Certified correlations of the spin-(½, 3/2) Heisenberg sawtooth chain

Each cell n ∈ ℤ has spins aₙ and bₙ of lengths ½ and 3/2 (ħ = 1), and

H = Σₙ [aₙ·bₙ + bₙ·aₙ₊₁ + aₙ·aₙ₊₁].

Bound the mean of O = aₙ·bₙ, averaged over n, in every ground state, and then other correlations.

Bounds are rounded outwards (lower ones down, upper ones up). Widths come from the printed bounds.

The spectrum of O runs from −1.25 to 0.75. A matrix-product state of bond dimension χ = 32 has energy at most U = −1.783534 per cell. A ground state of H is a trial state for H + tΣₙO, so if that operator's energy is at least L(t), then t⟨O⟩ ≥ L(t) − U.

For t = 0.25, that operator is the sum of the translates of

K = 0.14 a₁·b₁ + 1.11 a₂·b₂ + 0.88 b₁·a₂ + 0.12 b₂·a₃ + 0.56 a₁·a₂ + 0.44 a₂·a₃.

The lowest sectors of K begin at −2.04702 for total spin 3/2, −2.031 for 5/2 and −2.021 for 7/2. So ⟨O⟩ ≥ (−2.048 + 1.783534)/0.25 ≥ −1.058.

For t = −0.25, take

K = 0.12 a₁·b₁ + 0.63 a₂·b₂ + 0.87 b₁·a₂ + 0.13 b₂·a₃ + 0.48 a₁·a₂ + 0.52 a₂·a₃.

The lowest sectors of K begin at −1.5606 for total spin 3/2, −1.5611 for 5/2 and −1.551 for 7/2. So ⟨O⟩ ≤ (−1.562 + 1.783534)/(−0.25) ≤ −0.886.

Averaged over translations, any state's density matrix on the consecutive sites a₁, b₁, a₂, b₂, a₃, b₃, a₄, b₄ (written a₁…b₄) has equal marginals on its first and last six spins. Minimizing the energy over all such matrices, at round values of t picked with hindsight from the optimization below, gives:

t | L(t) | ⟨O⟩
−0.05 | −1.7356 | ≤ −0.958
−0.02 | −1.76424 | ≤ −0.964
−0.01 | −1.77392 | ≤ −0.961
0.01 | −1.79341 | ≥ −0.988
0.02 | −1.80323 | ≥ −0.985
0.05 | −1.8330 | ≥ −0.990

With t optimized for each side, and shown rounded, the interval closes as follows. Each row rests on separate certificates, which are not printed. At infinite t, H drops out, which leaves a bound on O alone, such as an end of its spectrum. Widths are fractions of the operator's spectral range.

best cluster tried of each length, by L(0) | L(0) | best t (lower, upper) | ⟨O⟩ | width | time
a₁b₁a₂ | −2.25001 | ∞, −0.75 | −1.25 to −0.628 | 31% | 0.03 s
a₁…b₂ | −1.814 | 0.458, −0.295 | −1.095 to −0.749 | 17% | 0.07 s
a₁…a₃ | −1.7864 | 0.1177, −0.098 | −1.028 to −0.927 | 5.1% | 0.1 s
a₁…b₃ | −1.78440 | 0.062, −0.057 | −1.004 to −0.946 | 2.9% | 0.3 s
a₁…a₄ | −1.78366 | 0.022, −0.021 | −0.986 to −0.963 | 1.2% | 0.5 s
a₁…b₄ | −1.783633 | 0.020, −0.020 | −0.985 to −0.964 (valid, but perhaps not optimal) | 1.1% | 10 s

Without any U, a₁…b₄ allows −1.25 to 0.75; with U = −1.24999 (χ = 1), −1.25 to 0.044; with U = −1.7801 (χ = 2), −1.031 to −0.913.

The same method bounds other means. The last two columns, from the density matrix that gives L(0) and from the trial state, are uncertified.

operator | spectral range | proved on a₁…b₄ | width | at L(0) | trial state
aₙ·bₙ | 2 | −0.985 to −0.964 (valid, but perhaps not optimal) | 1.1% | −0.975 | −0.975
aₙ·aₙ₊₁ | 1 | 0.1625 to 0.1688 | 0.63% | 0.1657 | 0.1665
bₙ·bₙ₊₁ | 6 | 1.976 to 1.996 | 0.33% | 1.986 | 1.988
aₙ·bₙ₊₁ | 2 | −0.448 to −0.423 | 1.3% | −0.436 | −0.440
aₙ·aₙ₊₂ | 1 | 0.096 to 0.108 | 1.2% | 0.102 | 0.104
bₙ·bₙ₊₂ | 6 | 1.718 to 1.757 | 0.65% | 1.737 | 1.749
aₙ·bₙ₊₂ | 2 | −0.448 to −0.417 | 1.6% | −0.436 | −0.431
aₙ·aₙ₊₃ | 1 | 0.090 to 0.169 | 7.9% | 0.166 | 0.107
bₙ·bₙ₊₃ | 6 | 1.628 to 1.996 | 6.1% | 1.986 | 1.759

These averages over n have consequences. The spins aₙ and bₙ are entangled for at least some n, as −0.964 < −0.75, the limit for separable states. The term aₙ·aₙ₊₁ has a positive mean energy, at least 0.162.